A one-dimensional cluster A₂BC with contact forces

The real line holds two bosons A of mass 5, one particle B of mass 2 and one particle C of mass 2. H = Σpᵢ²/2mᵢ + Σgᵢⱼδ(xᵢ − xⱼ) over six pairs (ħ = 1), where g(AA) = −3, g(AB) = −1, g(AC) = −2 and g(BC) = 1. Is A₂BC stable, and where is the bottom E of its spectrum?

Decimal bounds, including those on the margin of stability, are rounded outwards (lower ones down, upper ones up). Percentages come from the printed bounds.

A pair of reduced mass μ has the cusp exp(−κ|x|), with κ = −μg: κ(AA) = 3 × 5/2 = 15/2, κ(AB) = 1 × 10/7 = 10/7, κ(AC) = 2 × 10/7 = 20/7 and κ(BC) = −1 × 1 = −1. So A₂ is bound at −½ × 15/2 × 3 = −45/4, AB is bound at −½ × 10/7 × 1 = −5/7 and AC is bound at −½ × 20/7 × 2 = −20/7.

Hall–Post: the internal kinetic energy is the sum of the pairs' relative ones with weights (mᵢ + mⱼ)/14, and each weight divides that pair's energy. Dropping the BC repulsion leaves E ≥ −(45/4)/(5/7) − 2 × (5/7)/(1/2) − 2 × (20/7)/(1/2) = −841/28 ≥ −30.0358.

Barta: E is at least the least Hψ/ψ of any positive ψ. The product ψ of the six cusps cancels every δ, and decays in each gap at the rate a = Σκ of the pairs spanning it. With vᵢ = −∂ᵢ ln ψ/mᵢ, the six orderings up to reflection have
ordering | a | v | Hψ/ψ = −Σ½mv² | probability, rounded to sum to 1
AABC | 165/14, 60/7, 33/7 | −33/14, 9/14, 27/14, 33/14 | −5445/392 − 405/392 − 729/196 − 1089/196 = −4743/196 | 0.0854
AACB | 165/14, 60/7, 13/7 | −33/14, 9/14, 47/14, 13/14 | −5445/392 − 405/392 − 2209/196 − 169/196 = −5303/196 | 0.2167
ABAC | 165/14, 151/14, 33/7 | −33/14, 1/2, 17/14, 33/14 | −5445/392 − 1/4 − 1445/392 − 1089/196 = −4583/196 | 0.0679
ABCA | 165/14, 151/14, 165/14 | −33/14, 1/2, −1/2, 33/14 | −5445/392 − 1/4 − 1/4 − 5445/392 = −5543/196 | 0.0271
ACAB | 165/14, 151/14, 13/7 | −33/14, 1/2, 25/14, 13/14 | −5445/392 − 1/4 − 3125/392 − 169/196 = −4503/196 | 0.1723
BAAC | 13/7, 151/14, 33/7 | −13/14, −25/14, 17/14, 33/14 | −169/196 − 3125/392 − 1445/392 − 1089/196 = −3543/196 | 0.4306
The least value, in ABCA, proves E ≥ −5543/196 ≥ −28.2807. The probabilities go as 1/Πa, and averaging with their unrounded values gives E ≤ −74625/3388 ≤ −22.0262.

The v need not be a gradient. Squaring ∂ᵢ + mᵢvᵢ proves E ≥ −max Σ½mv² whenever the separation speeds of two neighbours, before and after their exchange, add up to at least −2g: 6 for AA, 2 for AB, 4 for AC and −2 for BC. The optimum rounds to this, with v reversed and negated in mirror images.
ordering | v | Σ½mv²
AABC | −2.3, 0.7, 1.94, 2.06 | 22.4572
AACB | −2.21, 0.79, 2.85, 0.73 | 22.4259
ABAC | −2.25, 0.32, 1.08, 2.59 | 22.38275
ABCA | −2.12, 0.58, −0.42, 2.07 | 22.46105
ACAB | −2.26, −0.1, 1.84, 1.14 | 22.5426
BAAC | −1.27, −1.84, 1.16, 3 | 22.4409
In BAAC, for instance, BA has −0.57 + 2.57 = 2 with ABAC, AA has 2 × 3 = 6 and AC has 1.84 + 2.16 = 4 with BACA. Hence E ≥ −22.5426.

For an upper bound, let the rate in a gap depend freely on the two groups that it separates: a = 11.4 for A–ABC, 2.1 for B–A₂C, 5.4 for C–A₂B, 8.1 for A₂–BC and 11.2 for AB–AC.
ordering | probability | v | Σ½mv² | contacts Σga
AABC | 0.0959 | −2.28, 0.66, 1.35, 2.7 | 23.20 | −34.2 − 8.1 + 5.4 = −36.9
AACB | 0.2467 | −2.28, 0.66, 3, 1.05 | 24.19 | −34.2 − 16.2 + 2.1 = −48.3
ABAC | 0.0694 | −2.28, 0.1, 1.16, 2.7 | 23.66 | −11.4 − 11.2 − 10.8 = −33.4
ABCA | 0.0329 | −2.28, 0.1, −0.1, 2.28 | 26.01 | −11.4 + 11.2 − 22.8 = −23
ACAB | 0.1784 | −2.28, 0.1, 1.82, 1.05 | 22.39 | −22.8 − 22.4 − 2.1 = −47.3
BAAC | 0.3767 | −1.05, −1.82, 1.16, 2.7 | 20.04 | −2.1 − 33.6 − 10.8 = −46.5
The unrounded entries give E ≤ −22.2525, and sums of 3, 8 and 24 such functions, with identical particles told apart and then symmetrized, give −22.2879, −22.3238 and −22.3302 (0.67 s).

Against E ≤ −22.3302, relative gaps are 35% for Hall–Post, 27% for Barta and 0.55% for the unrounded v, whose bound is −22.4525 (9 ms). Dropping the BC repulsion lowers that to −24.009. Uncertified, the optimum's multipliers (and the trial state) give probability 0.331 (0.357) to BAAC, 0.282 (0.261) to AACB and 0.176 (0.179) to ACAB, the trial state's three likeliest orderings, while ⟨δ⟩ is 8.15 (8.13) for AA, 2.03 (1.99) for AB, 4.39 (4.40) for AC and 1.17 (1.32) for BC.

The same bound on the fragments gives thresholds of at least −21.1346 for B + A₂C, at least −14.0260 for C + A₂B, −45/4 for A₂ + BC, −25/7 for AB + AC and at least −3.0218 for A + ABC. So A₂BC is stable, by at least 1.1956, or about 5.4% of |E|.